Making a bootstrap see the offset charge of a loop of three Josephson junctions

Superconducting islands 1 and 2 and the ground, 0, are joined by the junctions 1–0 (area 2), 1–2 and 2–0. A junction of the default area, 1, has capacitance C and Josephson energy 0.25, in units of e²/2C. A further capacitance 2C joins 1–2. H = 4(n − g)ᵀc⁻¹(n − g) + V, where c is the capacitance matrix in units of C, nⱼ = −i ∂/∂φⱼ counts Cooper pairs, with no cut-off, the offset charges are g = (0.5, 0.5), and
  V = −0.5 cos φ₁ − 0.25 cos φ₂ − 0.25 cos(φ₁ − φ₂).
Bound the ground energy E₀.

Bounds, including those on the charging energy, ε and the shift, are rounded outwards (lower ones down, upper ones up). Gaps and percentages come from the printed numbers.

Here c = [5, −3; −3, 4], so the charging energy at g = 0 is (16n₁² + 24n₁n₂ + 20n₂²)/11. With the offsets it is (16n₁² + 24n₁n₂ + 20n₂² − 28n₁ − 32n₂ + 15)/11. With uⱼ = exp(iφⱼ), n − g has the same commutators as n, so squares alone can't prove more than the ground energy at g = 0. But charges are integers, which makes each of these products P nonnegative:
  n₁(n₁ − 1), n₂(n₂ − 1), (n₁ + n₂ − 1)(n₁ + n₂ − 2), (n₁ − n₂)(n₁ − n₂ − 1)

Subtracting
  0.7n₂(n₂ − 1)
leaves the charging energy (160n₁² + 240n₁n₂ + 123n₂² − 280n₁ − 243n₂ + 150)/110, which is at least 0.175 for all real n. Its offset can only raise the energy, so E₀ ≥ 0.175 + min ε, where ε is the local energy of any exp F under (160n₁² + 240n₁n₂ + 123n₂²)/110 + V. Take
  F = 0.23 cos φ₁ + 0.21 cos φ₂ + 0.49 cos(φ₁ − φ₂)
  ∂₁F = −0.23 sin φ₁ − 0.49 sin(φ₁ − φ₂)
  ∂₂F = −0.21 sin φ₂ + 0.49 sin(φ₁ − φ₂)
  ε = (−242126 − 370174 cos φ₁ − 123560 cos φ₂ + 84640 cos 2φ₁ + 115920 cos(φ₁ + φ₂) − 244520 cos(φ₁ − φ₂) + 54243 cos 2φ₂ + 90160 cos(2φ₁ − φ₂) + 6174 cos(φ₁ − 2φ₂) + 103243 cos(2φ₁ − 2φ₂))/2200000
A sum of squares proves ε ≥ −0.34, so E₀ ≥ −0.165. With more harmonics,
  F = 0.31 cos φ₁ + 0.22 cos φ₂ − 0.02 cos(φ₁ + φ₂) + 0.53 cos(φ₁ − φ₂) − 0.03 cos(2φ₁ − φ₂) − 0.01 cos(2φ₁ − 2φ₂)
  ε = (−338890 − 67218 cos φ₁ − 106516 cos φ₂ + 130472 cos 2φ₁ − 45520 cos(φ₁ + φ₂) − 211564 cos(φ₁ − φ₂) + 67376 cos 2φ₂ + 3804 cos 3φ₁ − 34720 cos(2φ₁ + φ₂) − 38096 cos(2φ₁ − φ₂) − 21384 cos(φ₁ + 2φ₂) + 8152 cos(φ₁ − 2φ₂) − 36904 cos(3φ₁ − φ₂) + 2092 cos(2φ₁ + 2φ₂) + 101831 cos(2φ₁ − 2φ₂) − 296 cos(φ₁ − 3φ₂) − 31354 cos(3φ₁ − 2φ₂) − 264 cos(2φ₁ − 3φ₂) + 2547 cos(4φ₁ − 2φ₂) − 9116 cos(3φ₁ − 3φ₂) + 996 cos(4φ₁ − 3φ₂) + 172 cos(4φ₁ − 4φ₂))/2200000
Now ε ≥ −0.287, so E₀ ≥ −0.112. On the charge states (−1, 1), (0, 0), (0, 1), (1, 0), (1, 1),
  H = [23/11, −0.125, −0.25, 0, 0; −0.125, 15/11, −0.125, −0.25, 0; −0.25, −0.125, 3/11, −0.125, −0.25; 0, −0.25, −0.125, 3/11, −0.125; 0, 0, −0.25, −0.125, 15/11],
and the vector (0.14, 0.28, 1, 0.91, 0.27) gives E₀ ≤ 0.023.

Level L imposes ⟨O†O⟩ ≥ 0 on products of up to L of V's exponentials, or up to L − 1 and one charge, and ⟨O†PO⟩ ≥ 0 on products of up to L − 1. The duals are checked exactly. The gap is the distance to the best upper bound, relative to the shift E₀(g) − E₀(0) ≈ 0.134.

L | free moments | lower bound without P | with P | gap | seconds
1 | 20 | −0.26 | −0.16 | 1.1 | 0.03
2 | 98 | −0.1523 | −0.0204 | 0.044 | 0.4
3 | 248 | −0.14830 | −0.01472 | 0.0016 | 7

A trial state with all |nⱼ| ≤ 15 gives E₀ ≤ −0.01450. At g = 0, the last bound without P and a similar trial state put E₀(0) in [−0.14830, −0.14819], so the shift lies in [0.13347, 0.13380]. At level 2 the heaviest term with P is about 0.55 O†PO, with P = n₂(n₂ − 1) and O ≈ 1 − 0.1u₁u₂⁻¹ − 0.1u₁⁻¹u₂, rounded to tenths and without any smaller terms.

kept at level 2 (selected cases) | lower bound | part of the full gain
no P | −0.1523 | 0%
only ⟨P⟩ ≥ 0 | −0.0613 | 69.0%
only single islands' P | −0.0204 | 100%
only P = n₁(n₁ − 1) | −0.0679 | 64.0%
only P = n₂(n₂ − 1) | −0.0279 | 94.3%
only P = (n₁ + n₂ − 1)(n₁ + n₂ − 2) | −0.1523 | 0%
everything | −0.0204 | 100%

The last optimum without P has ⟨n⟩ = g, and its least ⟨P⟩ is ⟨n₂(n₂ − 1)⟩ = −0.20, which no integer charge allows.

As the first offset varies, with the products P shifted to follow it:

g₁ | E₀, from level 2 and a trial state
0 | [0.0667, 0.0748]
0.1 | [0.0536, 0.0628]
0.2 | [0.0264, 0.0362]
0.3 | [−0.0002, 0.0097]
0.4 | [−0.0164, −0.0083]